A particle in a polyiamond of 39 triangles

·· ▲A ▼B ▲C ·· ·· ·· ·· ··
▲D ▼E ▲F ▼G ▲H ·· ▲I ▼J ··
▼K ▲L ▼M ▲N ▼O ▲P ▼Q ·· ··
▲R ▼S ▲T ▼U ▲V ▼W ▲X ▼Y ▲Z
▼a ▲b ▼c ▲d ▼e ▲f ▼g ▲h ··
▲i ▼j ·· ▼k ▲l ▼m ·· ·· ··

These equilateral triangles of side 1 are joined along their common edges. Bound the lowest eigenvalue λ₁ of the continuum −∇² with hard walls. How fast do the bounds converge?

Bounds are rounded outwards (lower ones down, upper ones up), and the tabulated levels μ are rounded down. Gaps and errors come from the printed numbers.

The area is 39√3/4, so Faber–Krahn gives λ₁ ≥ 1.075. Along the three lattice directions, chord lengths ℓ are at most (5, 5, 5) in T, U, V and W; (5, 5, 4) in N, O, P, S, c, d and e; (5, 4, 4) in L and M. Each chord costs at least π²/ℓ², |∇ψ|² is 2/3 of the three squared derivatives' sum, and no triangle, listed or not, has a smaller Σ1/ℓ² than the first, so λ₁ ≥ (2π²/3)(1/25 + 1/25 + 1/25) ≥ 0.7895.

Crouzeix–Raviart functions are linear on each triangle and match only at edge midpoints. Their lowest level μ obeys μu = 16u − 4s, where s sums u over the other edges of an edge's two triangles. By Collatz–Wielandt, the largest s/u for any positive u on the 47 inner edges bounds μ from below:

edge | u | s | s/u ≤
AB | 8 | 18 + 8 = 26 | 3.250
AE | 18 | 8 + 19 + 37 = 64 | 3.556
BC | 8 | 8 + 21 = 29 | 3.625
CG | 21 | 8 + 39 + 28 = 75 | 3.572
DE | 19 | 18 + 15 + 37 = 70 | 3.685
DK | 15 | 19 + 36 = 55 | 3.667
EF | 37 | 18 + 19 + 39 + 58 = 134 | 3.622
FG | 39 | 21 + 37 + 58 + 28 = 144 | 3.693
FM | 58 | 37 + 39 + 61 + 76 = 213 | 3.673
GH | 28 | 21 + 39 + 43 = 103 | 3.679
HO | 43 | 28 + 72 + 58 = 158 | 3.675
IJ | 3 | 11 | 3.667
IQ | 11 | 3 + 36 = 39 | 3.546
KL | 36 | 15 + 61 + 55 = 131 | 3.639
LM | 61 | 58 + 36 + 55 + 76 = 225 | 3.689
LS | 55 | 36 + 61 + 38 + 68 = 203 | 3.691
MN | 76 | 58 + 61 + 72 + 88 = 279 | 3.672
NO | 72 | 43 + 76 + 88 + 58 = 265 | 3.681
NU | 88 | 76 + 72 + 86 + 90 = 324 | 3.682
OP | 58 | 43 + 72 + 36 + 62 = 213 | 3.673
PQ | 36 | 11 + 58 + 62 = 131 | 3.639
PW | 62 | 58 + 36 + 78 + 57 = 229 | 3.694
RS | 38 | 55 + 17 + 68 = 140 | 3.685
Ra | 17 | 38 + 24 = 62 | 3.648
ST | 68 | 55 + 38 + 86 + 71 = 250 | 3.677
TU | 86 | 88 + 68 + 71 + 90 = 317 | 3.687
Tc | 71 | 68 + 86 + 48 + 60 = 262 | 3.691
UV | 90 | 88 + 86 + 78 + 79 = 331 | 3.678
VW | 78 | 62 + 90 + 79 + 57 = 288 | 3.693
Ve | 79 | 90 + 78 + 64 + 59 = 291 | 3.684
WX | 57 | 62 + 78 + 29 + 41 = 210 | 3.685
XY | 29 | 57 + 41 + 8 = 106 | 3.656
Xg | 41 | 57 + 29 + 42 + 23 = 151 | 3.683
YZ | 8 | 29 | 3.625
ab | 24 | 17 + 48 + 22 = 87 | 3.625
bc | 48 | 71 + 24 + 22 + 60 = 177 | 3.688
bj | 22 | 24 + 48 + 6 = 78 | 3.546
cd | 60 | 71 + 48 + 64 + 38 = 221 | 3.684
de | 64 | 79 + 60 + 38 + 59 = 236 | 3.688
dk | 38 | 60 + 64 + 14 = 138 | 3.632
ef | 59 | 79 + 64 + 42 + 31 = 216 | 3.662
fg | 42 | 41 + 59 + 31 + 23 = 154 | 3.667
fm | 31 | 59 + 42 + 13 = 114 | 3.678
gh | 23 | 41 + 42 = 83 | 3.609
ij | 6 | 22 | 3.667
kl | 14 | 38 + 13 = 51 | 3.643
lm | 13 | 31 + 14 = 45 | 3.462

So μ ≥ 16 − 4×229/62 = 38/31, from PW. Liu's bound 1/λ₁ ≤ 1/μ + (0.1893h)² allows for what such functions miss on triangles of side h. With h = 1 it gives λ₁ ≥ 1.174. From above, take a continuous piecewise linear ψ with these values on the lattice with h = 1/2, where dots lie on the wall:

         ·   ·   ·
       ·   2   2   ·
     ·   4   6   5   ·       ·   ·   ·
   ·   5   9  10   7   ·   ·   0   ·
 ·   4  10  14  14   9   ·   1   ·
   ·   7  15  18  16  10   4   ·
     ·  12  18  20  17  10   ·   ·   ·
   ·   8  15  20  20  15   9   3   1   ·
 ·   4  10  15  18  16  12   6   ·   ·   ·
   ·   5   8  11  13  11   7   2   ·
     ·   2   ·   7   8   5   ·   ·   ·
   ·   0   ·   ·   3   3   ·
 ·   ·   ·       ·   ·   ·

With Σψ² = 6376 and Σψψ′ = 17238 over neighbouring pairs, λ₁ ≤ 32(19128 − 17238)/(19128 + 17238) ≤ 1.664. On finer meshes, the same two methods give:

h | edges | μ | lower | upper | gap/upper | time
1/2 | 211 | 1.431937 | 1.4138 | 1.6511 | 14% | 10 ms
1/4 | 890 | 1.48864 | 1.48369 | 1.57239 | 5.6% | 30 ms
1/8 | 3652 | 1.51145 | 1.51017 | 1.54472 | 2.2% | 70 ms
1/16 | 14792 | 1.520725 | 1.52040 | 1.53430 | 0.91% | 0.7 s (also bounding λ₂ to λ₅)

Given λ₂ ≥ 3.03 from the last mesh, Lehmann–Goerisch with 3597 quartic functions narrows this to 1.527285 ≤ λ₁ ≤ 1.527349.

Against λ₁ ≈ 1.52732, halving h divides the lower bound's error by 2.60, 2.54 and 2.48 in turn, and the upper bound's by 2.75, 2.59 and 2.49. The widest corners are 300°, where ψ grows as r^(3/5), so the factor should tend to 2^(6/5) = 2.30 rather than 4.